The order of the low levels of NBe⁹⁺ at R = 1.25 bohr

Two electrons move in the continuum around fixed nuclei: N and Be are a distance R apart, where R = 1.25. In atomic units Ĥ = h₁ + h₂ + 1/r₁₂, with h = −∇²/2 − 7/r_N − 4/r_Be. Energies omit the nuclear repulsion, 28/1.25 = 22.4. The point group is C∞v, of whose rotations about the z axis only multiples of 45° are used to sort the states. Levels are numbered 1¹Σ⁺, 2¹Σ⁺, … in each sector. How much of their order can be proved?

Bounds are rounded outwards (lower ones down, upper ones up). Gaps come from the printed numbers.

The states of h below −3.96 are counted by the eigenvalues above 1 of its Birman–Schwinger kernel. Expanding that in 1300 Sturmians, with a bound on the rest, shows that eigenvalue number 19 is at most 0.964, so there are only 18: 8×σ + 4×π + δ. Gaussian orbitals |i⟩ approximate those, and 2×π + 4×σ more allow for correlation. Bounds on their residuals prove h ≥ Σ eᵢ|i⟩⟨i| − 3.96(1 − P), where P projects on all 26. These are the main ones used below, with their radius about the centre of charge, their mean inverse distance from each kind of centre (which shows where they sit) and their e:

orbital | √⟨r²⟩ | ⟨1/r_N⟩ | ⟨1/r_Be⟩ | e
1σ | 0.513 | 7.00 | 0.80 | −27.720
2σ | 0.828 | 0.91 | 3.79 | −13.820
3σ | 0.722 | 1.77 | 1.60 | −9.576
1π | 0.829 | 1.75 | 0.83 | −9.234
4σ | 1.1 | 1.83 | 0.61 | −8.505
2π | 1.1 | 0.96 | 1.20 | −6.500
5σ | 1.5 | 0.72 | 1.11 | −5.857
1δ | 1.3 | 0.89 | 0.71 | −5.252

Without repulsion a configuration has its bare energy, the sum of its e. A state with an electron outside P is only known to lie above −27.720 − 3.96 = −31.680, a ceiling on every bound from these orbitals. Bazley's projection restores part of the repulsion: by Cauchy–Schwarz, 1/r₁₂ is at least the operator that is (Q r₁₂ Q)⁻¹ on a set Q of configurations and 0 elsewhere, so that replacement lowers every level. Here Q holds all 676 products, and the true Ĥ in the same space gives upper bounds (9.0 s). Each gap is relative to the level's distance below the one-electron ion at −27.706.

level | leading configuration (uncertified) | its bare energy | lower | upper | gap
1¹Σ⁺ | (1σ)² over 99% | −27.720 − 27.720 = −55.440 | −51.665 | −51.179 | 2.1%
1³Σ⁺ | 1σ 2σ over 99% | −27.720 − 13.820 = −41.540 | −40.665 | −40.641 | 0.19%
2¹Σ⁺ | 1σ 2σ over 99% | −27.720 − 13.820 = −41.540 | −40.652 | −40.623 | 0.22%
2³Σ⁺ | 1σ 3σ 97% | −27.720 − 9.576 = −37.296 | −35.908 | −35.852 | 0.69%
3¹Σ⁺ | 1σ 3σ 97% | −27.720 − 9.576 = −37.296 | −35.725 | −35.591 | 1.7%
1³Π | 1σ 1π 97% | −27.720 − 9.234 = −36.954 | −35.492 | −35.431 | 0.79%
1¹Π | 1σ 1π 96% | −27.720 − 9.234 = −36.954 | −35.379 | −35.268 | 1.5%
3³Σ⁺ | 1σ 4σ 97% | −27.720 − 8.505 = −36.225 | −34.823 | −34.769 | 0.76%
4¹Σ⁺ | 1σ 4σ 96% | −27.720 − 8.505 = −36.225 | −34.659 | −34.532 | 1.9%
2³Π | 1σ 2π 97% | −27.720 − 6.500 = −34.220 | −33.338 | −33.274 | 1.1%
2¹Π | 1σ 2π 95% | −27.720 − 6.500 = −34.220 | −33.305 | −33.215 | 1.6%
4³Σ⁺ | 1σ 5σ 98% | −27.720 − 5.857 = −33.577 | −32.922 | −32.889 | 0.64%
5¹Σ⁺ | 1σ 5σ 97% | −27.720 − 5.857 = −33.577 | −32.911 | −32.871 | 0.77%
1³Δ | 1σ 1δ over 99% | −27.720 − 5.252 = −32.972 | −32.206 | −32.076 | 3.0%
1¹Δ | 1σ 1δ over 99% | −27.720 − 5.252 = −32.972 | −32.205 | −32.071 | 3.1%

The same calculation puts every other level at −31.722 or above, so exactly 5·1 + 3·2 + 4·3 + 3·6 = 41 states lie lower, counting each level's spin and spatial degeneracy. The proved order is 1¹Σ⁺ < {1³Σ⁺, 2¹Σ⁺} < 2³Σ⁺ < 3¹Σ⁺ < 1³Π < 1¹Π < 3³Σ⁺ < 4¹Σ⁺ < {2³Π, 2¹Π} < {4³Σ⁺, 5¹Σ⁺} < {1³Δ, 1¹Δ}, with overlapping enclosures in braces.

Separate Temple–Lehmann bounds with correlated Gaussians narrow 1¹Σ⁺ to [−51.1984767, −51.1984521], 1³Σ⁺ to [−40.642840, −40.642726] and 1³Π to [−35.44096, −35.43947].

Where one configuration makes up at least half of both a triplet and a singlet of the same symmetry, the best of these enclosures test Hund's rule. The means are those of the pure configuration in each spin:

configuration | levels | ⟨r₁₂⟩ | ⟨1/r₁₂⟩ | singlet − triplet | lower level
1σ 2σ | 1³Σ⁺, 2¹Σ⁺ | 1.22, 1.21 | 0.891, 0.916 | [−0.009274, 0.019840] | undecided
1σ 3σ | 2³Σ⁺, 3¹Σ⁺ | 0.851, 0.820 | 1.47, 1.76 | [0.127, 0.317] | triplet
1σ 1π | 1³Π, 1¹Π | 0.769, 0.730 | 1.58, 1.82 | [0.06047, 0.17296] | triplet
1σ 4σ | 3³Σ⁺, 4¹Σ⁺ | 0.813, 0.789 | 1.47, 1.77 | [0.110, 0.291] | triplet
1σ 2π | 2³Π, 2¹Π | 1.31, 1.30 | 0.925, 0.975 | [−0.031, 0.123] | undecided
1σ 5σ | 4³Σ⁺, 5¹Σ⁺ | 1.68, 1.68 | 0.693, 0.712 | [−0.022, 0.051] | undecided
1σ 1δ | 1³Δ, 1¹Δ | 1.31, 1.31 | 0.882, 0.887 | [−0.129, 0.135] | undecided